Glauber dynamics of a lattice gas on the diamond lattice

Every site of the diamond lattice (each site has 4 neighbours) has a particle (●) or none (○). A configuration's weight has a factor 1/4 per bond with both ends occupied and 2/3 per particle. At rate 1 each site is redrawn given the rest. Bound the generator's least nonzero decay rate Δ, for all large periodic systems whose sides are multiples of 6 cells.

All bounds and ranges are rounded outwards (lower limits down, upper ones up). The percentage width comes from the printed bounds.

Dobrushin's bound. A one-site difference between two coupled copies heals at rate 1. It spreads to a neighbour no faster than its influence, the total variation by which it changes that neighbour's law. So Δ ≥ 1 − Σ influence. Throughout, outside neighbours are treated as independent, even if shared or adjacent, which only adds cases. A site's law, as one neighbour (the partner) changes, with one row for each value of its odds:
other neighbours | odds ●:○ without the partner | P(●) if the partner is ●, ○ | influence
●●● | 1:96 | 1/385, 1/97 | 288/37345
●●○ | 1:24 | 1/97, 1/25 | 72/2425
●○○ | 1:6 | 1/25, 1/7 | 18/175
○○○ | 2:3 | 1/7, 2/5 | 9/35
Here 1 − (4·9/35) is −1/35, so it fails.

Pairs. Minus the generator is a sum H of projectors hₓ = 1 − (conditional average over site x), which commute unless adjacent, so H² ≥ H + Σ{h,h′} over bonds. Also {h,h′} ≥ −c(h + h′), with c the two sites' maximal correlation given the rest. The largest distinct values:
their odds without each other | joint weights | c²
2:3, 2:3 | [[1,6], [6,9]] | 27²/(7·15·7·15) = 81/1225
So the largest c equals the largest influence, and this gains nothing on Dobrushin.

The coefficient of h may depend on the other sites, which h leaves alone. An exact check shows {h,h′} + ah + a′h′ ≥ 0 with these a, listed by the site's odds without its partner, for partner ●, ○:
1:96 → 0.196, 0.008; 2:3 → 0.514, 0.197; 1:24 → 0.26, 0.028; 1:6 → 0.366, 0.091
Over its bonds, a site's a add up to 4·0.196 = 0.784 amid ●●●●; 0.008 + 3·0.26 = 0.788 amid ●●●○; 2·0.028 + 2·0.366 = 0.788 amid ●●○○; 0.514 + 3·0.091 = 0.787 amid ●○○○; 4·0.197 = 0.788 amid ○○○○. The largest possible sum is 0.788, so Δ ≥ 0.212.

Clusters. A semidefinite program shares the products in H² among the bonds and the connected sets of k sites, so that each set's Σb{h,h′} + Σah is ≥ 0 for every boundary. Then Δ ≥ 1 − Σa, summed over the sets that contain a site.
k | shapes | boundary cases | Δ ≥ (each a constant) | Δ ≥ (each a depends on the neighbours) | unknowns in the latter | seconds
2 | 1 | 10 | fails (≈ −0.029) | 0.215 | 8 | 0.01
3 | 1 | 40 | 0.0877 | 0.252 | 27 | 0.07
4 | 2 | 128 | 0.195 | 0.283 | 50 | 0.7
5 | 3 | 519 | 0.292 | 0.315 | 105 | 23
Without the positive products of non-neighbours, k = 5 gives 0.242.

Upper bound. Δ ≤ ⟨H²⟩/⟨H⟩ for any test function. Take Σεₓuₓ, with u = 1, 0 on ●, ○ and ε alternating in sign. With dₓ = hₓuₓ, the ratio is 1 + 2Σ_bonds Re(ε*ε′)⟨dd′⟩/Σ_sites |ε|²⟨d²⟩. Each average lies between its extremes over all boundary conditions of a surrounding patch:
patch | ⟨d²⟩ | ⟨dd′⟩ | Δ ≤
8 sites (0.01 s) | 0.101 to 0.222 | 0.0134 to 0.0508 | 0.759
10 sites (0.01 s) | 0.101 to 0.216 | 0.0134 to 0.0494 | 0.752
14 sites (0.02 s) | 0.101 to 0.191 | 0.0137 to 0.0453 | 0.714
20 sites (0.4 s) | 0.104 to 0.175 | 0.0141 to 0.0387 | 0.678
Per cell, the last is 1 + (−8·0.0141)/(2·0.175). So 0.315 ≤ Δ ≤ 0.678, a width of 54% of the upper bound.